The order of the low levels of HeH₄⁴⁺ (trigonal bipyramid, R = 3 bohr)

Two electrons move in the continuum around fixed nuclei: He and H(1) are the poles of a trigonal bipyramid with every edge R, and H(2), H(3) and H(4) go round its equator, where R = 3. In atomic units Ĥ = h₁ + h₂ + 1/r₁₂, with h = −∇²/2 − 2/r_He − 1/r_H(1) − 1/r_H(2) − 1/r_H(3) − 1/r_H(4). Energies omit the nuclear repulsion, 6·1/3 + 3·2/3 + 2/4.899 ≈ 4.408. The point group is C3v, with He at (0, 0, 2.04), H(1) at (0, 0, −2.86) and H(2) at (1.73, 0, −0.41) and the others placed by symmetry. Levels are numbered 1¹A₁, 2¹A₁, … in each sector. How much of their order can be proved?

Bounds are rounded outwards (lower ones down, upper ones up). Gaps come from the printed numbers.

The states of h below −0.756 are counted by the eigenvalues above 1 of its Birman–Schwinger kernel. Expanding that in 1925 Sturmians, with a bound on the rest, shows that eigenvalue number 32 is at most 0.983, so there are only 31: 12×a₁ + 9×e + a₂. Gaussian orbitals |i⟩ approximate those, and 3×a₁ + 2×e more allow for correlation. Bounds on their residuals prove h ≥ Σ eᵢ|i⟩⟨i| − 0.756(1 − P), where P projects on all 38. These are the main ones used below, with their radius about the centre of charge, their mean inverse distance from each kind of centre (which shows where they sit) and their e:

orbital | √⟨r²⟩ | ⟨1/r_He⟩ | ⟨1/r_H(1)⟩ | ⟨1/r_H(2)⟩ | e
1a₁ | 2.13 | 1.96 | 0.21 | 0.34 | −3.2278
2a₁ | 1.84 | 0.45 | 0.41 | 0.58 | −2.4012
1e | 2.15 | 0.37 | 0.32 | 0.61 | −2.0376
3a₁ | 2.73 | 0.33 | 0.93 | 0.38 | −1.8807
2e | 2.7 | 0.54 | 0.25 | 0.38 | −1.5361
4a₁ | 3.0 | 0.47 | 0.28 | 0.39 | −1.4835
5a₁ | 2.9 | 0.51 | 0.49 | 0.38 | −1.4169
3e | 2.9 | 0.31 | 0.32 | 0.40 | −1.3799

Without repulsion a configuration has its bare energy, the sum of its e. A state with an electron outside P is only known to lie above −3.2278 − 0.756 = −3.9838, a ceiling on every bound from these orbitals. Bazley's projection restores part of the repulsion: by Cauchy–Schwarz, 1/r₁₂ is at least the operator that is (Q r₁₂ Q)⁻¹ on a set Q of configurations and 0 elsewhere, so that replacement lowers every level. Here Q holds all 1444 products, and the true Ĥ in the same space gives upper bounds (61 s). Each gap is relative to the level's distance below the one-electron ion at −3.221.

level | leading configuration (uncertified) | its bare energy | lower | upper | gap
1¹A₁ | (1a₁)² 67% | −3.2278 − 3.2278 = −6.4556 | −5.507 | −5.438 | 3.1%
1³A₁ | 1a₁ 2a₁ 97% | −3.2278 − 2.4012 = −5.6290 | −5.274 | −5.262 | 0.59%
2¹A₁ | 1a₁ 2a₁ 60% | −3.2278 − 2.4012 = −5.6290 | −5.196 | −5.143 | 2.8%
1³E | 1a₁ 1e 98% | −3.2278 − 2.0376 = −5.2654 | −4.918 | −4.904 | 0.83%
1¹E | 1a₁ 1e 96% | −3.2278 − 2.0376 = −5.2654 | −4.911 | −4.896 | 0.90%
2³A₁ | 1a₁ 3a₁ 94% | −3.2278 − 1.8807 = −5.1085 | −4.835 | −4.821 | 0.88%
3¹A₁ | 1a₁ 3a₁ 80% | −3.2278 − 1.8807 = −5.1085 | −4.809 | −4.780 | 1.9%
3³A₁ | 1a₁ 4a₁ 72% | −3.2278 − 1.4835 = −4.7113 | −4.356 | −4.341 | 1.3%
4¹A₁ | 1a₁ 4a₁ 43% | −3.2278 − 1.4835 = −4.7113 | −4.350 | −4.335 | 1.3%
2³E | 1a₁ 2e 84% | −3.2278 − 1.5361 = −4.7639 | −4.345 | −4.327 | 1.6%
5¹A₁ | (2a₁)² 69% | −2.4012 − 2.4012 = −4.8024 | −4.329 | −4.309 | 1.8%
2¹E | 1a₁ 3e 85% | −3.2278 − 1.3799 = −4.6077 | −4.326 | −4.310 | 1.5%
3³E | 1a₁ 3e 90% | −3.2278 − 1.3799 = −4.6077 | −4.321 | −4.308 | 1.2%
3¹E | 1a₁ 2e 66% | −3.2278 − 1.5361 = −4.7639 | −4.309 | −4.286 | 2.2%
4³A₁ | 1a₁ 5a₁ 81% | −3.2278 − 1.4169 = −4.6447 | −4.278 | −4.251 | 2.6%

The same calculation puts every other level at −4.222 or above, so exactly 5·1 + 3·2 + 4·3 + 3·6 = 41 states lie lower, counting each level's spin and spatial degeneracy. The proved order is 1¹A₁ < 1³A₁ < 2¹A₁ < {1³E, 1¹E} < 2³A₁ < 3¹A₁ < {3³A₁, 4¹A₁, 2³E, 5¹A₁, 2¹E, 3³E, 3¹E} < 4³A₁, with chains of overlapping enclosures in braces. Within braces, 3³A₁ and 4¹A₁ lie below 5¹A₁, 2¹E and 3³E; 2³E lies below 2¹E and 3³E; 2¹E lies below 3¹E. Repulsion puts 2¹E below 3¹E, although 1a₁ 3e starts 0.1562 above 1a₁ 2e.

Separate Temple–Lehmann bounds with correlated Gaussians narrow 1¹A₁ to [−5.44562, −5.445243], 1³A₁ to [−5.263594, −5.263221], 2¹A₁ to [−5.15053, −5.14979], 1³E to [−4.906027, −4.905540] and 3¹A₁ to [−4.7859, −4.7842].

Where one configuration makes up at least half of both a triplet and a singlet of the same symmetry, the best of these enclosures test Hund's rule. The means are those of the pure configuration in each spin:

configuration | levels | ⟨r₁₂⟩ | ⟨1/r₁₂⟩ | singlet − triplet | lower level
1a₁ 2a₁ | 1³A₁, 2¹A₁ | 2.97, 2.85 | 0.378, 0.453 | [0.112691, 0.113804] | triplet
1a₁ 1e | 1³E, 1¹E | 3.01, 2.96 | 0.369, 0.389 | [−0.005460, 0.010027] | undecided
1a₁ 3a₁ | 2³A₁, 3¹A₁ | 4.13, 4.08 | 0.291, 0.331 | [0.0351, 0.0508] | triplet
1a₁ 2e | 2³E, 3¹E | 2.62, 2.48 | 0.474, 0.560 | [0.018, 0.059] | triplet
1a₁ 3e | 3³E, 2¹E | 3.62, 3.62 | 0.311, 0.316 | [−0.018, 0.011] | undecided